A strict-correlation bound on the ground state of three electrons hopping on 9 sites of a simple cubic lattice

A finite lattice model has three spin-polarized electrons, at most one per site. The sites are A (1,0,0), B (0,0,1), C (1,0,1), D (0,1,1), E (1,1,1), F (0,0,2), G (1,0,2), H (0,1,2), J (1,1,2). The screened pair energy 120 exp(−r/2)/r is rounded to w = 73, 42, 29, 22, 18, 14 at squared distances r² = 1, 2, 3, 4, 5, 6. A uniform field, adding 22 per unit of the first coordinate, gives the rounded site energies v = A 22, B 0, C 22, D 0, E 22, F 0, G 22, H 0, J 22. With n_i counting the particles on site i, the Hamiltonian is Ĥ = T + Σ v_i n_i + W, where W is the total repulsion and T hops with amplitude −t = −20 along the bonds AC, BC, BD, BF, CE, CG, DE, DH, EJ, FG, FH, GJ, HJ. E₀ is its lowest eigenvalue.

Bounds are rounded outwards (lower ones down, upper ones up). Gaps come from the printed numbers.

The pair energies are
   B  C  D  E  F  G  H  J
A 42 73 29 42 18 22 14 18
B    73 73 42 73 42 42 29
C       42 73 42 73 29 42
D          73 42 29 73 42
E             29 42 42 73
F                73 73 42
G                   42 73
H                      73

Upper bounds. Without hopping, the best configuration (list of occupied sites) is ADF, with repulsion 29 + 18 + 42 = 89 and site energy 22, so E₀ ≤ 111. A trial vector from diagonalizing 84 states gives E₀ ≤ 47.12, with ⟨n⟩ = A 0.80, B 0.07, C 0.18, D 0.59, E 0.16, F 0.59, G 0.28, H 0.25, J 0.09 (rounding makes them total 3.01). Gaps are relative to the 63.88 that hopping gains.

Lower bounds. For any potential u, Ĥ = (T + Σ (v_i + u_i) n_i) + (W − Σ u_i n_i). The first part describes free fermions, and is at least the sum of its lowest filled levels, which are rounded down here. The second is classical, and is at least its minimum over the 84 configurations.
1. Take u = 0. The filled levels sum to −52.21 − 14.10 − 11.83 = −78.14. The classical minimum is 78, at AFJ (tied with AGH). So E₀ ≥ −0.14 (gap 74%).
2. Take u = −v, which leaves bare hopping. The filled levels sum to −60.91 − 26.27 − 20.00 = −107.18. The classical minimum is 89 + 22 = 111, at ADF. So E₀ ≥ 3.82 (gap 68%).
3. Take the mean field of the trial occupations, Σ_{j≠i} w_ij ⟨n_j⟩, rounded and shifted: u = (0, 102, 94, 40, 77, 37, 56, 69, 62). The filled levels sum to 5.31 + 17.98 + 31.48 = 54.77. The classical minimum is 126 − 248 = −122, at BEH. So E₀ ≥ −67.23 (gap 179%).
4. Maximize over u, which is Kohn–Sham theory with the strictly correlated functional, and round: u = (0, 35, 37, 31, 30, 26, 17, 29, 20). The filled levels sum to −23.80 + 9.68 + 15.01 = 0.89. The classical minimum is 89 − 57 = 32, at ADF (tied with ADG, AFJ, AGH, BEH and CDF). So E₀ ≥ 32.89 (gap 22%).

Before u is rounded, mixtures of the free ground states and of the classical minima share one density, A 0.56, B 0.17, C 0.27, D 0.56, E 0.17, F 0.48, G 0.35, H 0.34, J 0.10 (uncertified). The determinant of the filled levels is itself a trial state, with energy at most 54.1. The gap of 14.23 has two sources: the trial vector lies 4.35 above step 4's sum of levels and 9.88 above its classical minimum. Eight of the vector's likeliest configurations are
configuration | repulsion W | Σu | W − Σu above its minimum | probability
ADF | 29 + 18 + 42 = 89 | 57 | 0 | 0.252
ADG | 29 + 22 + 29 = 80 | 48 | 0 | 0.127
AFH | 18 + 14 + 73 = 105 | 55 | 18 | 0.078
AEF | 42 + 18 + 29 = 89 | 56 | 1 | 0.076
CDF | 42 + 42 + 42 = 126 | 94 | 0 | 0.065
AGH | 22 + 14 + 42 = 78 | 46 | 0 | 0.059
ADH | 29 + 14 + 73 = 116 | 60 | 24 | 0.035
AFJ | 18 + 18 + 42 = 78 | 46 | 0 | 0.035

Changing the hopping, with u optimized anew and each gap relative to that hopping's gain:
t | E₀ ≥, with u = 0 | E₀ ≥, best u | E₀ ≤ | gap
2 | 73.4 | 107.85 | 109.84 | 172%
5 | 64.7 | 98.81 | 103.98 | 74%
15 | 23.9 | 57.28 | 68.55 | 27%
20 | −0.2 | 32.89 | 47.12 | 22%
50 | −156.4 | −121.66 | −100.90 | 9.8%
200 | −958.1 | −921.20 | −898.07 | 2.3%